The order of the low levels of LiHeH₂⁵⁺ (centred triangle, R = 1.25 bohr)

Two electrons move in the continuum around fixed nuclei: Li, He and H(2) form an equilateral triangle, at a distance R from H(1) at its centre, where R = 1.25. In atomic units Ĥ = h₁ + h₂ + 1/r₁₂, with h = −∇²/2 − 1/r_H(1) − 3/r_Li − 2/r_He − 1/r_H(2). Energies omit the nuclear repulsion, 1/1.25 + 2/1.25 + 3/1.25 + 2/2.165 + 3/2.165 + 6/2.165 ≈ 9.881. The point group is Cs, with H(1) at (0.31, 0, 0), Li at (−0.77, 0.63, 0), He at (0.31, −1.25, 0) and H(2) at (1.39, 0.63, 0). Levels are numbered 1¹A′, 2¹A′, … in each sector. How much of their order can be proved?

Bounds are rounded outwards (lower ones down, upper ones up). Gaps come from the printed numbers.

The states of h below −1.23 are counted by the eigenvalues above 1 of its Birman–Schwinger kernel. Expanding that in 2024 Sturmians, with a bound on the rest, shows that eigenvalue number 28 is at most 0.976, so there are only 27: 18×a′ + 9×a″. Gaussian orbitals |i⟩ approximate those, and 9×a′ + 4×a″ more allow for correlation. Bounds on their residuals prove h ≥ Σ eᵢ|i⟩⟨i| − 1.23(1 − P), where P projects on all 40. These are the main ones used below, with their radius about the centre of charge, their mean inverse distance from each kind of centre (which shows where they sit) and their e:

orbital | √⟨r²⟩ | ⟨1/r_H(1)⟩ | ⟨1/r_Li⟩ | ⟨1/r_He⟩ | ⟨1/r_H(2)⟩ | e
1a′ | 1.09 | 0.87 | 2.92 | 0.48 | 0.48 | −6.749
2a′ | 1.22 | 1.18 | 0.70 | 1.61 | 0.59 | −4.913
3a′ | 1.36 | 1.16 | 0.72 | 1.09 | 0.87 | −3.882
1a″ | 1.51 | 0.78 | 0.78 | 0.56 | 0.51 | −3.189
4a′ | 1.5 | 0.84 | 0.82 | 0.78 | 0.62 | −3.149
5a′ | 1.9 | 0.66 | 0.73 | 0.49 | 0.67 | −2.735

Without repulsion a configuration has its bare energy, the sum of its e. A state with an electron outside P is only known to lie above −6.749 − 1.23 = −7.979, a ceiling on every bound from these orbitals. Bazley's projection restores part of the repulsion: by Cauchy–Schwarz, 1/r₁₂ is at least the operator that is (Q r₁₂ Q)⁻¹ on a set Q of configurations and 0 elsewhere, so that replacement lowers every level. Here Q holds all 1600 products, and the true Ĥ in the same space gives upper bounds (43 s). Each gap is relative to the level's distance below the one-electron ion at −6.739.

level | leading configuration (uncertified) | its bare energy | lower | upper | gap
1¹A′ | (1a′)² 91% | −6.749 − 6.749 = −13.498 | −11.989 | −11.850 | 2.7%
1³A′ | 1a′ 2a′ 98% | −6.749 − 4.913 = −11.662 | −11.095 | −11.077 | 0.41%
2¹A′ | 1a′ 2a′ 88% | −6.749 − 4.913 = −11.662 | −10.992 | −10.942 | 1.2%
2³A′ | 1a′ 3a′ 97% | −6.749 − 3.882 = −10.631 | −10.021 | −9.998 | 0.71%
3¹A′ | 1a′ 3a′ 91% | −6.749 − 3.882 = −10.631 | −9.944 | −9.899 | 1.4%
1³A″ | 1a′ 1a″ 95% | −6.749 − 3.189 = −9.938 | −9.281 | −9.261 | 0.79%
3³A′ | 1a′ 4a′ 93% | −6.749 − 3.149 = −9.898 | −9.247 | −9.221 | 1.0%
1¹A″ | 1a′ 1a″ 91% | −6.749 − 3.189 = −9.938 | −9.233 | −9.204 | 1.2%
4¹A′ | 1a′ 4a′ 87% | −6.749 − 3.149 = −9.898 | −9.157 | −9.100 | 2.4%
5¹A′ | (2a′)² 61% | −4.913 − 4.913 = −9.826 | −8.895 | −8.852 | 2.0%
4³A′ | 1a′ 5a′ 82% | −6.749 − 2.735 = −9.484 | −8.894 | −8.872 | 1.0%

The same calculation puts every other level at −8.844 or above, so exactly 6·1 + 5·3 = 21 states lie lower, counting each level's spin and spatial degeneracy. The proved order is 1¹A′ < 1³A′ < 2¹A′ < 2³A′ < 3¹A′ < 1³A″ < {3³A′, 1¹A″} < 4¹A′ < {5¹A′, 4³A′}, with overlapping enclosures in braces.

Separate Temple–Lehmann bounds with correlated Gaussians narrow 1¹A′ to [−11.860279, −11.860065], 1³A′ to [−11.078337, −11.078045], 2¹A′ to [−10.9474, −10.9462] and 1³A″ to [−9.26385, −9.26256].

Where one configuration makes up at least half of both a triplet and a singlet of the same symmetry, the best of these enclosures test Hund's rule. The means are those of the pure configuration in each spin:

configuration | levels | ⟨r₁₂⟩ | ⟨1/r₁₂⟩ | singlet − triplet | lower level
1a′ 2a′ | 1³A′, 2¹A′ | 1.90, 1.80 | 0.592, 0.722 | [0.130645, 0.132137] | triplet
1a′ 3a′ | 2³A′, 3¹A′ | 1.83, 1.76 | 0.636, 0.752 | [0.054, 0.122] | triplet
1a′ 1a″ | 1³A″, 1¹A″ | 1.65, 1.55 | 0.716, 0.830 | [0.02956, 0.05985] | triplet
1a′ 4a′ | 3³A′, 4¹A′ | 1.76, 1.66 | 0.706, 0.856 | [0.064, 0.147] | triplet